Weighted clusters for the mixed-spin (1/2, 1) Heisenberg model on the pendant-spin square-kagome lattice, J = (−1, 0.6, 1, 1)

Spins 1/2 (A, B and C sites) and 1 (D sites) sit on the infinite square-kagome lattice with one extra site hanging from every site. Its 2D cell has twelve sites (A1, A2, B1 to B4, C1, C2, D1 to D4), and B3(0,−1) is B3 shifted by (0,−1) cells. Each cell's 18 bonds form four symmetry classes:
class 1, J₁ = −1: A1–B1, A1–B2, A1–B3(0,−1), A1–B4(0,−1), A2–B1(−1,0), A2–B2, A2–B3(−1,0), A2–B4 (making a connected net)
class 2, J₂ = 0.6: B1–B2, B1–B3, B2–B4, B3–B4 (making squares)
class 3, J₃ = 1: A1–C2, A2–C1 (to the pendant sites, making dimers)
class 4, J₄ = 1: B1–D1, B2–D3, B3–D4, B4–D2 (to the pendant sites, making dimers)
H = Σ J Sᵢ·Sⱼ counts each bond once, with ħ = 1. Bound the ground-state energy per site, e.

Bounds are rounded outwards (lower ones down, upper ones up). Gaps and percentages come from the printed numbers.

Let c₁, c₂, c₃, c₄ be the means of ⟨S·S⟩ over each class. Then e = −(2/3)c₁ + 0.2 c₂ + (1/6)c₃ + (1/3)c₄. Adding angular momenta shows −c₁ ≥ −1/4 on a bond, c₃ ≥ −3/4 on a bond, c₄ ≥ −1 on a bond and c₂ + c₄ ≥ −5/4 on a two-arm star (B1, B2, D1). Multiplying by 2/3, 1/6, 2/15 and 0.2 and summing gives e ≥ −0.6750.

Any state bounds e from above. These repeat a unit along the given cell vectors, perhaps with commuting or disjoint gates on top, so that interval arithmetic can evaluate them on the infinite lattice.
optimized unit | repeated by | e ≤
twelve unentangled spins | (1,0) (0,1) | −0.3277
twelve spins with 18 commuting gates exp(−iθSᶻSᶻ), one a bond, in local axes | (1,0) (0,1) | −0.4704
one 12-site cluster | (1,0) (0,1) | −0.4935
two 12-site clusters joined by four 4-site gates | (1,1) (1,−1) | −0.5057

For Anderson's cluster bound, spread one cell's total couplings, −8 for c₁, 2.4 for c₂, 2 for c₃ and 4 for c₄, over the matching terms in a cluster, to make an operator W. Averaged over its symmetry copies, ⟨W⟩ = 12e in the ground state, so e ≥ λ/12 for its lowest eigenvalue λ. The weights can be tuned, and other terms added with weights that cancel over equivalent places, since neither changes that average. These are six of 44 clusters tried with tuned weights, each the best trade-off of bound and simplicity in its size range, except V, picked as a weaker contrast:
I, a class-1 bond with five of its seven neighbours: A1, B1, B2, B3, A2(1,0), C2, D1
II, B1 with its five neighbours and two further sites: B1, D1, B2, B3, A1, A2(1,0), C2, C1(1,0)
III, a class-1 bond with its seven neighbours and one further site: A1, B1, B2, B3, A2(1,0), B3(0,−1), B4(0,−1), C2, D1, C1(1,0)
IV, B1 with its five neighbours and six further sites: B1, D1, B2, B3, A1, A2(1,0), B2(1,0), B3(0,−1), B4(1,0), B4(0,−1), C2, C1(1,0)
V, a class-2 bond with its seven neighbours and three further sites: B1, B2, A1, B3, B4, A1(0,1), A2, A2(1,0), D1, D3, C1, C1(1,0)
VI, B1 with its five neighbours and eight further sites: B1, D1, B2, B3, A1, A2(1,0), B2(1,0), B3(0,−1), B4(1,0), B4(0,−1), C2, C1(1,0), A2, A1(0,1)

The table has certified lower bounds on e, with the number of free weights in brackets. The gap is from a row's best bound to the best trial state's energy, relative to that energy's magnitude, 0.5057.
cluster | sites | bonds by class | equal weights | tuned weights | added pair terms | added four-site terms | gap | seconds
I | 7 | 4+2+1+1 | −0.5500 | −0.5318 (4) | −0.5279 (8) | −0.5261 (29) | 4.0% | 0.2
II | 8 | 4+2+2+1 | −0.5341 | −0.5277 (1) | −0.5271 (2) | −0.5260 (3) | 4.0% | 0.1
III | 10 | 6+3+2+1 | −0.5519 | −0.5254 (8) | −0.5231 (21) | not run | 3.4% | 0.5
IV | 12 | 8+4+2+1 | −0.5624 | −0.5239 (4) | −0.5227 (9) | not run | 3.4% | 1
V | 12 | 8+4+2+2 | −0.5490 | −0.5305 (5) | −0.5247 (16) | not run | 3.8% | 1
VI | 14 | 10+4+2+1 | −0.5888 | −0.5239 (5) | −0.5224 (18) | not run | 3.3% | 36
On VI, tuned weights close 78% of the gap from −0.5888 and added pair terms 1.8%. The 10 sites of III beat the 12 of V by 0.0016.

Number the sites of IV from 1 to 12. Each row's terms share its weight evenly.
for | terms | equal weight | mean in a ground state of that W | tuned weight
c₁ | 1–5, 1–6 | −2 | 0.036 | −4.49
c₁ | 3–5, 4–6 | −2 | 0.150 | −2.21
c₁ | 5–8, 6–7 | −2 | 0.000 | −0.65
c₁ | 5–10, 6–9 | −2 | 0.000 | −0.65
c₂ | 1–3, 1–4 | 1.2 | −0.104 | 2.25
c₂ | 7–9, 8–10 | 1.2 | −0.750 | 0.15
c₃ | 5–11, 6–12 | 2 | −0.698 | 2
c₄ | 1–2 | 4 | −0.989 | 4
Equal weights let c₂ be −0.750 on 7–9 but −0.104 on the equivalent 1–3. Tuning gives these two terms the weights 0.075 and 1.1, and both means become −0.088 in a mixture of the tuned W's lowest states. For total Sᶻ = 1/2, 3/2, 5/2, 7/2, 9/2, W's lowest levels are −6.2860, −6.2860, −6.2848, −6.2194, −5.3984, and no other sector goes below the least of them. With these rounded weights, interval Cholesky factorization proves W ≥ −6.2861, so e ≥ −0.5239.

That optimum still tells apart operators that the lattice makes equivalent. Added terms equalize the set below, the best of up to four tried, using three of the five further free weights.
added terms | mean beforehand | weight
S·S on 1–11, 1–12 | −0.119 | 1
S·S on 3–11, 4–12 | −0.143 | 0
S·S on 7–12, 8–11 | −0.148 | −0.5
S·S on 9–12, 10–11 | −0.148 | −0.5
The eight earlier weights are now −3.1, −1.9, −1.5, −1.5, 2.2, 0.2, 2, 4. With this rounding, W ≥ −6.2736, so e ≥ −0.5228, a gain of 0.0011. The table's −0.5227 comes from a separate certificate, with all nine free weights tuned to seven decimals.

The best lower bound is the table's entry for VI with added pair terms, whose certificate isn't printed. So −0.5224 ≤ e ≤ −0.5057, which is 0.1780 to 0.1947 below the unentangled state's −0.3277. Diagonalizing 12 sites with periods (1,0) (0,1) gives an uncertified −0.5071.
uncertified mean | optimum of cluster VI | best trial state | difference × coefficient in e
c₁ | 0.1104 | 0.0693 | 0.0274
c₂ | −0.1022 | −0.1284 | −0.0052
c₃ | −0.6456 | −0.7036 | −0.0097
c₄ | −0.9620 | −0.9498 | 0.0041
The last column adds up to 0.0166, which differs from cluster VI's gap of 0.0167 owing to rounding.

Retuning cluster IV, without added terms, at other values of J₂ gives these bounds, beside its uncertified means:
J₂ | e ≥ | c₁ | c₂ | c₃ | c₄
0 | −0.5344 | 0.18 | 0.14 | −0.55 | −0.96
0.2 | −0.5264 | 0.17 | 0.10 | −0.56 | −0.97
0.4 | −0.5221 | 0.15 | 0.02 | −0.58 | −0.98
0.8 | −0.5324 | 0.09 | −0.16 | −0.66 | −0.95
1 | −0.5447 | 0.08 | −0.21 | −0.68 | −0.92
1.4 | −0.5774 | 0.06 | −0.28 | −0.70 | −0.86
Used as a trial state at another J₂, the original ground state has energy e + ((1/3)c₂)(J₂ − 0.6), which can't be below that row's bound. Since e ≤ −0.5057, J₂ = 1.4 gives c₂ ≥ (−0.5774 + 0.5057)/(4/15) ≥ −0.269 and J₂ = 0 gives c₂ ≤ (−0.5344 + 0.5057)/(−0.2) ≤ 0.144.